Anisotropic Rabi model with a Stark term and a Kerr term: which of two sectors lies lower

A doublet (σz = ±1, σ₊ = σ₋† = |↑⟩⟨↓|) couples to an untruncated oscillator a. In units of a's quantum,
H = a†a + 0.25σz + 0.1σz a†a + 0.5a†²a² + 0.2(aσ₊ + a†σ₋) + 0.8(a†σ₊ + aσ₋).
E₁ is the lowest energy among the states that H connects to |0,↓⟩ (no quanta), and E₂ the same for |0,↑⟩. Enclose E₂ − E₁.

Bounds, which may include a small safety margin, are rounded outwards (lower ones down, upper ones up), and pivots are rounded down. Gaps come from the printed numbers.

First sector. aσ₊ annihilates |0,↓⟩, and a†σ₊ and a†σ₋ alternately generate |0,↓⟩, |1,↑⟩, |2,↓⟩, |3,↑⟩, |4,↓⟩, …. In this chain d(n) = ⟨n|H|n⟩ and β(n) = ⟨n−1|H|n⟩², counting sites from 0.
|2j,↓⟩: d(2j) = 2j − 0.25 − 0.1(2j) + 0.5(2j)(2j−1) = 2j² + 0.8j − 0.25, β(2j) = 0.04(2j).
|2j+1,↑⟩: d(2j+1) = (2j+1) + 0.25 + 0.1(2j+1) + 0.5(2j+1)(2j) = 2j² + 3.2j + 1.35, β(2j+1) = 0.64(2j+1).
Thus d = −0.25, 1.35, 2.55, 6.55, 9.35, 15.75, 20.15, 28.95, … and β = 0, 0.64, 0.08, 1.92, 0.16, 3.2, 0.24, 4.48, ….

Second sector. aσ₋ annihilates |0,↑⟩, and a†σ₋ and a†σ₊ alternately generate |0,↑⟩, |1,↓⟩, |2,↑⟩, |3,↓⟩, |4,↑⟩, ….
|2j,↑⟩: d(2j) = 2j + 0.25 + 0.1(2j) + 0.5(2j)(2j−1) = 2j² + 1.2j + 0.25, β(2j) = 0.64(2j).
|2j+1,↓⟩: d(2j+1) = (2j+1) − 0.25 − 0.1(2j+1) + 0.5(2j+1)(2j) = 2j² + 2.8j + 0.65, β(2j+1) = 0.04(2j+1).
Thus d = 0.25, 0.65, 3.45, 5.45, 10.65, 14.25, 21.85, 27.05, … and β = 0, 0.04, 1.28, 0.12, 2.56, 0.2, 3.84, 0.28, ….

In the first sector, ψ = (20, −8, 1) has Σψ² = 465 and Σdψ² = −100 + 86.4 + 2.55 = −11.05, and the links subtract 2(160√0.64 + 8√0.08) ≥ 260.52, so ⟨H⟩ ≤ (−11.05 − 260.52)/465 ≤ −0.584. For any weight q > 0, a link can lower the energy by at most qψ(n)² + (β/q)ψ(n−1)², by a completed square. So H ≥ diag R, with R(n) = d(n) − q(n) − β(n+1)/q(n+1) and q(0) = 0. In the second sector, q(2j) = 1.6(2j) and q(2j+1) = 1.6(2j+1) give
R(2j) = 2j² + 1.2j + 0.25 − 1.6(2j) − 0.025 = 2j² − 2j + 0.225,
R(2j+1) = 2j² + 2.8j + 0.65 − 1.6(2j+1) − 0.4 = 2j² − 0.4j − 1.35.
Beyond site 3, R(n) ≥ R(4) = 4.225 ≥ x = 0.058, so there the pivots of H − x, eliminated inwards by p(n) = d(n) − x − β(n+1)/p(n+1), are at least q(n). From q(4) = 6.4, rounding down:
p(3): 5.392 − 2.56/6.4 → 4.992
p(2): 3.392 − 0.12/4.992 → 3.367
p(1): 0.592 − 1.28/3.367 → 0.211
p(0): 0.192 − 0.04/0.211 → 0.002
All are positive, so E₂ ≥ 0.058 > −0.584 ≥ E₁.

Conversely, for E₂, ψ = (50, −48, 16, −1) has Σψ² = 5061 and Σdψ² = 625 + 1497.6 + 883.2 + 5.45 = 3011.25, and the links subtract 2(2400√0.04 + 768√1.28 + 16√0.12) ≥ 2708.8, so ⟨H⟩ ≤ (3011.25 − 2708.8)/5061 ≤ 0.06. For E₁, q(2j) = 1.25(2j) and q(2j+1) = 2(2j+1) give
R(2j) = 2j² + 0.8j − 0.25 − 1.25(2j) − 0.32 = 2j² − 1.7j − 0.57,
R(2j+1) = 2j² + 3.2j + 1.35 − 2(2j+1) − 0.032 = 2j² − 0.8j − 0.682.
Beyond site 3, R(n) ≥ R(4) = 4.03 ≥ x = −0.587, and from q(4) = 5:
p(3): 7.137 − 0.16/5 → 7.105
p(2): 3.137 − 1.92/7.105 → 2.866
p(1): 1.937 − 0.08/2.866 → 1.909
p(0): 0.337 − 0.64/1.909 → 0.001
Hence 0.642 ≤ E₂ − E₁ ≤ 0.06 + 0.587 = 0.647.

With more digits, and the two gaps' sum relative to the splitting of about 0.645:
last site kept | E₁ | E₂ | both gaps/splitting | decided | time
1 | [−0.5862, −0.5813] | [0.04, 0.17] | 0.21 | yes | 7 ms
2 | [−0.58558, −0.58514] | [0.0595, 0.0609] | 0.0029 | yes | 5 ms
3 | [−0.5855033, −0.5855014] | [0.059637, 0.059729] | 1.5e-4 | yes | 6 ms
4 | [−0.585502401, −0.585502370] | [0.05967477, 0.05967491] | 2.7e-7 | yes | 5 ms
So 0.64517714 ≤ E₂ − E₁ ≤ 0.64517732 from the last row, against 0.5 without the coupling. The last row's upper states have ⟨a†a⟩ ≈ 0.152 and ⟨σz⟩ ≈ −0.701, against ⟨a†a⟩ ≈ 0.553 and ⟨σz⟩ ≈ 0.098 (uncertified).

With the couplings scaled by λ:
λ | E₂ − E₁
0.25 | [0.518, 0.519]
0.5 | [0.564, 0.565]
0.75 | [0.616, 0.617]
1 | [0.645, 0.646]
1.25 | [0.640, 0.641]
1.5 | [0.611, 0.612]
2 | [0.516, 0.517]